The spatial extent of 1,3,4-oxadiazole from energy bounds alone

1,3,4-Oxadiazole, C₂H₂N₂O, is the planar ring O–CH–N–N–CH, numbered 1 to 5 in that order. The ring atoms lie on a circle in the yz plane, with z pointing from its centre to O1 and numbers increasing from +z towards +y, and outside bonds are radial. Its bonds, and their symmetric copies, are O1–C2 = 1.34, C2–N3 = 1.30, N3–N4 = 1.38 and C–H = 1.09 Å. Ĥ is the Coulomb Hamiltonian of 6 π electrons (30 more are frozen) in 5 orbitals: π₁² π₂² π₃² of Hartree–Fock (RHF) in cc-pVDZ, and the 2 virtual π combinations closest to the STO-3G space. Its rounded integrals define a finite-basis problem, not the continuum one. Energies are in mEh, with totals counted from E(RHF) = −260.625 Eh. The Fock levels are π₁ −695 (54% on O1), π₂ −484 (33% each on N3 and N4), π₃ −391 (31% each on C2 and C5), π₄ 220 (33% each on C2 and C5) and π₅ 281 (31% each on N3 and N4). Percentages are uncertified weights of orbitals on atoms and, below, of vectors in excitations i → a of the RHF determinant (only the largest are listed).

ψ is the lowest of 28 ¹A₁ states (in C₂v), and A is the spatial extent, Σr² over the 6 active electrons, about the centre of nuclear charge (in a₀²). Operators are projected on these states. Enclose ⟨A⟩ in ψ from the concavity of the lowest energy of Ĥ + λA, using a sharp floor under the second level and these trial states, found anew at each λ in fixed orbitals: Ritz vectors in the Hartree–Fock determinant's Krylov spaces. Bounds are rounded outwards. Widths are taken from the printed bounds; other table entries, intermediate steps and diagnostics use unrounded values.

As exceptions, the worked example's bounds on ⟨A⟩, its δ, each λ* and ratios quoted in the text come from the printed numbers. The Ritz bound U is rounded up, and Temple's L down.

Shell by shell, RHF gives 2×6.276 (π₁) + 2×7.029 (π₂) + 2×8.049 (π₃) ≈ 42.71. A's spectrum lies between A₋ = 40.45 and A₊ = 44.92. With ψ as a trial state, the lowest ¹A₁ level of Ĥ + λ(A − 42.71) obeys E₀(λ) ≤ E₀(0) + λ(⟨A⟩ − 42.71). So ⟨A⟩ is enclosed by a Ritz bound U ≥ E₀(0) and Temple's L = E − σ²/(β − E) ≤ E₀(±λ), where E and σ are a trial state's mean energy and spread. β is the second level (at λ = 0, 34% π₂ → π₄) rounded down, and is proved by an untimed Cholesky factorization after lifting the lowest state. λ is in mEh per a₀².

Krylov 4 (4 functions) has U = −57.277. At λ = 20, L = −58.8207 − 16.792²/(274 + 58.8207) ≈ −59.668, so ⟨A⟩ ≥ 42.71 + (−59.668 + 57.277)/20 ≈ 42.590. At λ = −20, L = −56.4785 − 11.998²/(297 + 56.4785) ≈ −56.886, so ⟨A⟩ ≤ 42.71 + (−57.277 + 56.886)/20 ≈ 42.691.
λ | E | σ | β | L | ⟨A⟩
−100 | −61.003 | 17.3 | 325 | −61.780 | ≤ 42.756
−50 | −56.691 | 11.7 | 310 | −57.067 | ≤ 42.706
−20 | −56.478 | 12.0 | 297 | −56.886 | ≤ 42.691
−10 | −56.785 | 12.8 | 292 | −57.258 | ≤ 42.709
−5 | −57.008 | 13.4 | 289 | −57.526 | ≤ 42.760
0 | −57.277 | 14.0 | 286 | −57.847 | –
5 | −57.593 | 14.6 | 283 | −58.222 | ≥ 42.521
10 | −57.956 | 15.3 | 280 | −58.650 | ≥ 42.572
20 | −58.821 | 16.8 | 274 | −59.668 | ≥ 42.590
50 | −62.525 | 21.7 | 252 | −64.023 | ≥ 42.575
100 | −72.370 | 30.5 | 204 | −75.741 | ≥ 42.525

Summed over excited states, the uncertified curvature −E₀″(0) is χ = 2×0.280²/344 (34% π₂ → π₄) + 2×0.307²/476 (45% π₂ → π₄) + 2×0.507²/574 (42% π₁ → π₄) + 2×0.146²/791 (28% π₂ π₃ → π₄ π₅) + … ≈ 0.00196. If the uncertainty δ = U − L(0) = 0.570 and χ stayed constant, ±λ would give a width of 2δ/λ + χλ, which is least, 0.095, at λ* = √(1.140/0.00196) ≈ 24. Of the actual 0.10, rounding aside, about 42% comes from the errors of L, 39% from curvature and the rest from the error of U. Upper bounds E cannot replace L: doing so at λ = ±2 would claim [42.6496, 42.6533], and miss the true 42.6471.

For each trial space, trying round λ in a range set by λ*, the excitation gap and A's spread, and with the width in units of 0.0623, the distance from RHF's 42.7094 to the uncertified true 42.6471:
trial | dimension | ms each | δ | λ* | best λ tried | lower | upper | width
RHF | 1 | <0.1 | 170 | 420 | 100, −200 | A₋ | 43.8 | 54
Krylov 2 | 2 | 0.1 | 20 | 140 | ±100 | 42.12 | 42.91 | 13
Krylov 4 | 4 | 0.3 | 0.57 | 24 | ±20 | 42.590 | 42.691 | 1.6
Krylov 6 | 6 | 0.4 | 0.014 | 3.8 | ±5 | 42.638 | 42.655 | 0.27
Krylov 8 | 8 | 0.5 | 0.00050 | 0.71 | ±1 | 42.6456 | 42.6486 | 0.048

From Krylov 4 to Krylov 8, δ shrinks 1100-fold and the width 34-fold. The RHF value, 42.70937, is first excluded by Krylov 4, and Krylov 8 proves that correlation in this space lowers ⟨A⟩ by 0.0607 to 0.0638 a₀². Of the uncertified shift, −0.0623, changes of occupation (chiefly π₁ −0.017, π₂ −0.043, π₃ −0.076, π₄ +0.069 and π₅ +0.066) supply −0.0565. The other −0.0058 is off-diagonal, A_pq times the density matrix, with its largest terms from π₁–π₄ (2×0.385×0.0247 ≈ 0.019), π₁–π₂ (2×0.371×(−0.0178) ≈ −0.013) and π₂–π₄ (2×0.195×(−0.0265) ≈ −0.010).